Nucleation of superconductivity at a surface in a stepped magnetic field

The linearized Ginzburg–Landau operator H = −∂²/∂x² + (−i∂/∂y − A(x))² acts in the continuum half-plane, with ∂ψ/∂x = 0 at x = 0. The field B = A′ is 0 for 0 < x < 1, 0.5 for 1 < x < 2.5 and 1 for x > 2.5, and A(0) = 0. Enclose E, the bottom of the spectrum.

Bounds are rounded outwards (lower ones down, upper ones up), and the least values of G and the parabolas' minima are rounded down. Gaps come from the printed numbers.

Here A = 0, ½x − 0.5 and x − 1.75 in turn. For ψ = e^(iky)f(x), the potential for f is (A − k)², with lowest level E(k).

From above, take f = 63 − 4x − 4x² on 0 < x < 3.5, and 0 elsewhere.
x | ∫f² | ∫f′² | ∫Af² | ∫A²f²
0 to 1 | 53483/15 | 208/3 | 0 | 0
1 to 2.5 | 28653/10 | 504 | 68787/80 | 421191/1120
2.5 to 3.5 | 4208/15 | 2368/3 | 4252/15 | 31229/105
The best k is ⟨A⟩ ≈ 0.1704, with energy 0.2030 + 0.1003 − 0.0290, so E ≤ 0.275.

At k = 0.2, for any continuous F, expanding ∫(f′ + Ff)² ≥ 0 bounds E(k) by the least of G = F′ − F² + (A − 0.2)².
x | F | G | least
0 to 0.25 | 0.2x | 0.24 − 0.04x² | 0.237
0.25 to 0.5 | 0.2x | 0.24 − 0.04x² | 0.230
0.5 to 0.75 | 0.2x | 0.24 − 0.04x² | 0.217
0.75 to 1 | 0.2x | 0.24 − 0.04x² | 0.200
1 to 1.25 | −0.08 + 0.28x | 0.7636 − 0.6552x + 0.1716x² | 0.212
1.25 to 1.5 | −0.13 + 0.32x | 0.7931 − 0.6168x + 0.1476x² | 0.200
1.5 to 1.75 | −0.25 + 0.4x | 0.8275 − 0.5x + 0.09x² | 0.228
1.75 to 2 | −0.32 + 0.44x | 0.8276 − 0.4184x + 0.0564x² | 0.216
2 to 2.25 | −0.48 + 0.52x | 0.7796 − 0.2008x − 0.0204x² | 0.224
2.25 to 2.5 | −0.75 + 0.64x | 0.5675 + 0.26x − 0.1596x² | 0.220
above 2.5 | −1.15 + 0.8x | 3.28 − 2.06x + 0.36x² | 0.333
The boundary term has the right sign, as F(0) = 0 ≥ 0, so E(0.2) ≥ 0.200, against an uncertified estimate of 0.242.

Outside −2.5 ≤ k ≤ 3.25, |A − k| ≥ 2.5 for 0 ≤ x ≤ 2.5. Any zero of A − k then has 2.5 magnetic lengths of uniform field on each side. Cut out with Neumann ends, that oscillator starts above 0.98|B|, and the potential is higher everywhere else, so E(k) ≥ 0.98. In between, E(k) − k² is a minimum of functions linear in k, so it's concave and lies above its chords. Fine step potentials bound E(k) at each node:
k | E(k) ≥ | parabola below E back to the last node (rounded) | its minimum
−2.5 | 6.853 | – | –
0.1 | 0.244 | k² − 0.1419k + 0.2482 | 0.243 at 0.07
0.3 | 0.256 | k² − 0.3400k + 0.2680 | 0.239 at 0.17
1 | 0.655 | k² − 0.7300k + 0.3850 | 0.251 at 0.37
2 | 0.975 | k² − 2.6800k + 2.3350 | 0.539 at 1.34
3.25 | 0.999 | k² − 5.2308k + 7.4366 | 0.596 at 2.62
The weakest stretch, 0.1 to 0.3, gives E ≥ 0.239.

Finite elements at k = 0.163 give E ≤ 0.241156. Adding nodes where the bound is weakest, with each E(k) bounded to five places:
nodes | weakest k | lower | gap/max abs(B) | seconds
2 | 0.88 | −4.6 | 4.8 | 0.5
4 | 0.14 | −0.10 | 0.34 | 0.8
7 | 0.16 | 0.24103 | 1.3e-4 | 1
8 | 0.18 | 0.241120 | 3.6e-5 | 1
With 8 nodes, the parabolas stay above the unrounded upper bound outside [0.1, 0.3], so any minimizing k lies there.

At k = 0.163, ⟨x⟩ ≈ 1.03, ⟨(A − k)²⟩ ≈ 0.0754 and E″ ≈ 1.6, and the regions hold 0.5448, 0.4157 and 0.0395 of the state (uncertified). The band dips at least 0.758 below the bulk Landau level 1.